Glauber dynamics of the Ising ferromagnet in a field on the anisotropic honeycomb lattice

Every site of the anisotropic honeycomb lattice (each site has 2 zigzag bonds and 1 vertical bond) has a spin + or −. A configuration's weight has a factor 5/3 per zigzag bond with equal spins, 4/3 per vertical bond with equal spins and 2 per +. At rate 1 each site is redrawn given the rest. Bound the generator's least nonzero decay rate Δ, for all large periodic systems whose sides are multiples of 6 cells.

All bounds and ranges are rounded outwards (lower limits down, upper ones up). The percentage width comes from the printed bounds.

Dobrushin's bound. A one-site difference between two coupled copies heals at rate 1. It spreads to a neighbour no faster than its influence, the total variation by which it changes that neighbour's law. So Δ ≥ 1 − Σ influence. Throughout, outside neighbours are treated as independent, even if shared or adjacent, which only adds cases. A site's law, as one neighbour (the partner) changes, with one row for each value of its odds:
other neighbours | odds +:− without the partner | P(+) if the partner is +, − | influence
zigzag bond:
zigzag +, vertical + | 40:9 | 200/227, 8/11 | 384/2497
zigzag +, vertical − | 5:2 | 25/31, 3/5 | 32/155
zigzag −, vertical + | 8:5 | 8/11, 24/49 | 128/539
zigzag −, vertical − | 9:10 | 3/5, 27/77 | 96/385
vertical bond:
zigzag ++ | 50:9 | 200/227, 25/31 | 525/7037
zigzag +− | 2:1 | 8/11, 3/5 | 7/55
zigzag −− | 18:25 | 24/49, 27/77 | 75/539
Here 1 − (2·96/385 + 1·75/539) gives Δ ≥ 0.362.

Pairs. Minus the generator is a sum H of projectors hₓ = 1 − (conditional average over site x), which commute unless adjacent, so H² ≥ H + Σ{h,h′} over bonds. Also {h,h′} ≥ −c(h + h′), with c the two sites' maximal correlation given the rest. The largest distinct values:
bond | their odds without each other | joint weights | c²
zigzag | 9:10, 9:10 | [[81,54], [54,100]] | 5184²/(135·154·135·154) = 9216/148225
vertical | 18:25, 18:25 | [[648,675], [675,1250]] | 354375²/(1323·1925·1323·1925) = 5625/290521
So the largest c on each bond equals the largest influence, and this gains nothing on Dobrushin.

The coefficient of h may depend on the other sites, which h leaves alone. An exact check shows {h,h′} + ah + a′h′ ≥ 0 with these a, listed by the site's odds without its partner, for partner +, −:
zigzag bond: 40:9 → 0.23, 0.08; 5:2 → 0.25, 0.14; 8:5 → 0.3, 0.17; 9:10 → 0.32, 0.22
vertical bond: 50:9 → 0.09, 0.05; 2:1 → 0.16, 0.08; 18:25 → 0.2, 0.11
Over its bonds, a site's a add up to 2·0.23 + 0.09 = 0.55 amid zigzag ++, vertical +; 2·0.25 + 0.05 = 0.55 amid zigzag ++, vertical −; 0.08 + 0.3 + 0.16 = 0.54 amid zigzag +−, vertical +; 0.14 + 0.32 + 0.08 = 0.54 amid zigzag +−, vertical −; 2·0.17 + 0.2 = 0.54 amid zigzag −−, vertical +; 2·0.22 + 0.11 = 0.55 amid zigzag −−, vertical −. The largest possible sum is 0.55, so Δ ≥ 0.45.

Clusters. A semidefinite program shares the products in H² among the bonds and the connected sets of k sites, so that each set's Σb{h,h′} + Σah is ≥ 0 for every boundary. Then Δ ≥ 1 − Σa, summed over the sets that contain a site.
k | shapes | boundary cases | Δ ≥ (each a constant) | Δ ≥ (each a depends on the neighbours) | unknowns in the latter | seconds
2 | 2 | 16 | 0.362 | 0.471 | 14 | 0.02
3 | 2 | 60 | 0.386 | 0.502 | 55 | 0.09
4 | 5 | 187 | 0.415 | 0.525 | 132 | 2
5 | 8 | 698 | 0.432 | 0.528 | 345 | 41
Without the positive products of non-neighbours, k = 5 gives 0.483.

Upper bound. Δ ≤ ⟨H²⟩/⟨H⟩ for any test function. Take Σεₓuₓ, with u = 1, −1 on +, − and ε of one sign. With dₓ = hₓuₓ, the ratio is 1 + 2Σ_bonds Re(ε*ε′)⟨dd′⟩/Σ_sites |ε|²⟨d²⟩. Each average lies between its extremes over all boundary conditions of a surrounding patch:
patch | ⟨d²⟩ | ⟨dd′⟩ zigzag | ⟨dd′⟩ vertical | Δ ≤
6 sites (0.01 s) | 0.562 to 0.765 | −0.163 to −0.097 | −0.0896 to −0.0501 | 0.681
10 sites (0.02 s) | 0.585 to 0.678 | −0.143 to −0.101 | −0.0761 to −0.0531 | 0.624
14 sites (0.03 s) | 0.592 to 0.639 | −0.123 to −0.106 | −0.0663 to −0.0553 | 0.582
20 sites (0.7 s) | 0.597 to 0.618 | −0.116 to −0.107 | −0.0614 to −0.0563 | 0.563
Per cell, the last is 1 + (−4·0.107 − 2·0.0563)/(2·0.618). So 0.528 ≤ Δ ≤ 0.563, a width of 6.2% of the upper bound.